Slowest relaxation of a stirred mixture of 4 species

N particles react by
2A ⇌ A + B, k = 3 forward, 3 back
A + B ⇌ 2B, k = 1 forward, 1 back
A + C ⇌ B + C, k = 1 forward, 1 back
A + D ⇌ B + D, k = 2 forward, 2 back
B + D ⇌ 2C, k = 6 forward, 3 back
at rates k·nn′/N, or k·n(n − 1)/N for like reactants. Bound the master equation's least nonzero decay rate Δ, over all compositions, as N → ∞.

All bounds are rounded outwards (lower ones down, upper ones up). The percentage width comes from the printed bounds.

Write dp/dt = −Hp/N. Detailed balance holds at A:B:C:D = 2:2:2:1, so H is similar to a sum of positive terms hᵢⱼ, one for each pair of particles. It conserves n(C) + 2n(D). Two particles: H = [[6,−3,0], [−6,4,−2], [0,−1,2]] on AA,AB,BB; H = [[1,−1], [−1,1]] on AC,BC; H = [[2,−2,0], [−2,8,−6], [0,−6,6]] on AD,BD,CC; and H = 0 on any other pair. So a pair term has norm at most 13.292.

Upper bounds. The fractions obey a′ = −3a² + 2ab − ac − 2ad + b² + bc + 2bd, b′ = 3a² − 2ab + ac + 2ad − b² − bc − 8bd + 3c², c′ = 12bd − 6c², d′ = −6bd + 3c². Near an equilibrium, linear observables are eigenfunctions up to an error of order 1/√N, so each nonzero eigenvalue x of the linearized dynamics is at least Δ. Among the species present, its matrix is minus the Jacobian. For absent species it is instead minus the rate matrix of one such particle in that background, which counts as lost when a reaction leaves two of them. A search for equilibria with low x gave these examples. By composition A:B:C:D,
0:0:0:1 has [[2,−2,0,0], [−2,8,0,0], [0,0,0,0], [0,0,0,0]], x²(x² − 10x + 12) = 0, so Δ ≤ 5 − √13 ≤ 1.39445.
1:1:0:0 has [[2,−2,0,0], [−2,2,0,0], [0,0,0,0], [0,0,0,3]], x²(x − 3)(x − 4) = 0, so Δ ≤ 3.
1:1:6:18 has [[23,−23,0,0], [−23,77,−18,3], [0,−108,36,−6], [0,54,−18,3]]/13, x²(169x² − 1807x + 3036) = 0, so Δ ≤ 2.088.
2:2:2:1 has [[12,−12,0,0], [−12,18,−12,12], [0,−12,24,−24], [0,6,−12,12]]/7, x²(49x² − 462x + 936) = 0, so Δ ≤ (33 − 3√17)/7 ≤ 2.948.
1:1:2:2 has [[5,−5,0,0], [−5,11,−6,3], [0,−12,12,−6], [0,6,−6,3]]/3, x²(3x² − 31x + 60) = 0, so Δ ≤ (31 − √241)/6 ≤ 2.580.

Lower bounds. H² sums products of pair terms that coincide (≥ 0), share one particle (T) or are disjoint (R ≥ 0). If T + tR ≥ κH for n particles and some fixed t, averaging over the n-subsets of N particles gives T + tR(n − 3)/(N − 3) ≥ κH(N − 2)/(n − 2). For large N the left side is at most H², so Δ ≥ κ/(n − 2). For n = 3, κ is the least generalized eigenvalue away from the zero mode. On the classes of connected states on which H acts:
AAA,AAB,ABB,BBB: H = [[18,−6,0,0], [−18,14,−8,0], [0,−8,10,−6], [0,0,−2,6]], T = [[270,−132,42,0], [−396,242,−120,30], [126,−120,98,−60], [0,10,−20,30]], 2κ³ − 57κ² + 404κ − 720 = 0, κ = 2.739
AAC,ABC,BBC: H = [[8,−4,0], [−8,6,−4], [0,−2,4]], T = [[38,−24,10], [−48,36,−24], [10,−12,14]], (4κ − 9)(κ − 6) = 0, κ = 9/4
AAD,ABD,ACC,BBD,BCC: H = [[10,−5,0,0,0], [−10,14,−6,−6,0], [0,−6,8,0,−2], [0,−3,0,18,−6], [0,0,−2,−12,8]], T = [[80,−70,18,24,0], [−140,152,−48,−140,36], [36,−48,28,60,−28], [24,−70,30,200,−72], [0,36,−28,−144,64]], 105κ⁴ − 2680κ³ + 19816κ² − 41776κ + 14976 = 0, κ = 0.4480
ACD,BCD,CCC: H = [[3,−3,0], [−3,9,−18], [0,−6,18]], T = [[8,−14,18], [−14,92,−234], [6,−78,216]], 3κ² − 44κ + 90 = 0, κ = (22 − √214)/3
ADD,BDD,CCD: H = [[4,−4,0], [−4,16,−6], [0,−12,6]], T = [[16,−40,12], [−40,136,−48], [24,−96,36]], κ² − 10κ + 12 = 0, κ = 5 − √13
So Δ ≥ 0.448.
For n = 4, t = 1, κ is the least generalized eigenvalue away from the zero mode. On the worst classes of connected states on which H acts:
AAAD,AABD,AACC,ABBD,ABCC,BBBD,BBCC: H = [[24,−8,0,0,0,0,0], [−24,26,−6,−12,0,0,0], [0,−6,16,0,−5,0,0], [0,−12,0,28,−6,−12,0], [0,0,−10,−12,14,0,−6], [0,0,0,−4,0,30,−6], [0,0,0,0,−3,−18,12]], T + R = [[582,−320,36,90,0,0,0], [−960,802,−168,−536,90,126,0], [108,−168,208,132,−116,0,24], [270,−536,132,754,−168,−600,96], [0,180,−232,−336,220,252,−136], [0,42,0,−200,42,726,−168], [0,0,24,96,−68,−504,184]], κ = 2.399
AACD,ABCD,ACCC,BBCD,BCCC: H = [[12,−6,0,0,0], [−12,16,−18,−8,0], [0,−6,21,0,−3], [0,−4,0,20,−18], [0,0,−3,−12,21]], T + R = [[142,−116,72,42,0], [−232,316,−414,−232,162], [48,−138,336,84,−120], [42,−116,126,430,−486], [0,54,−120,−324,444]], 114κ⁴ − 6641κ³ + 130644κ² − 1009972κ + 2495388 = 0, κ = 4.703
AADD,ABDD,ACCD,BBDD,BCCD,CCCC: H = [[14,−7,0,0,0,0], [−14,24,−6,−10,0,0], [0,−12,10,0,−4,0], [0,−5,0,34,−6,0], [0,0,−4,−24,16,−36], [0,0,0,0,−6,36]], T + R = [[208,−196,30,64,0,0], [−392,536,−120,−488,72,0], [120,−240,104,216,−80,72], [64,−244,54,928,−216,216], [0,144,−80,−864,452,−1368], [0,0,12,144,−228,1080]], κ = 3.407
ACDD,BCDD,CCCD: H = [[5,−5,0], [−5,17,−18], [0,−12,18]], T + R = [[32,−68,54], [−68,320,−378], [36,−252,324]], 5κ² − 122κ + 468 = 0, κ = (61 − √1381)/5
ADDD,BDDD,CCDD: H = [[6,−6,0], [−6,24,−6], [0,−18,6]], T + R = [[48,−120,24], [−120,408,−96], [72,−288,72]], κ² − 20κ + 48 = 0, κ = 10 − 2√13
So Δ ≥ 1.19.

Lower bounds on Δ as n grows. Knabe's version uses only the n-particle gap ε and the pair term's norm, and the other columns are κ/(n − 2):
n | largest matrix | gap ε of H ≥ | Knabe (ε − 13.292)/(n − 2) | t = 0 | t = 1 | t = 100 | seconds
3 | 5 | 4.455 | none | 0.448 | 0.448 | 0.448 | 0.05
4 | 7 | 6 | none | 0.923 | 1.19 | 1.39444 | 0.07
5 | 9 | 7.475 | none | 1.21 | 1.39444 | 1.39444 | 0.08
7 | 15 | 10.35 | none | 1.39444 | 1.39444 | 1.39444 | 0.1
10 | 26 | 14.59 | 0.162 | 1.39444 | 1.39444 | 1.39444 | 0.2
15 | 51 | 21.6 | 0.639 | 1.39444 | 1.39444 | 1.39444 | 0.4
25 | 126 | 35.58 | 0.969 | 1.39444 | 1.39444 | 1.39444 | 2

So 1.39444 ≤ Δ ≤ 1.39445, a width of under 0.001% of the upper bound. A worst state (uncertified) at n = 25, t = 100 has mean composition 3:<1:1:96%, against 0:0:0:100% for the best equilibrium above.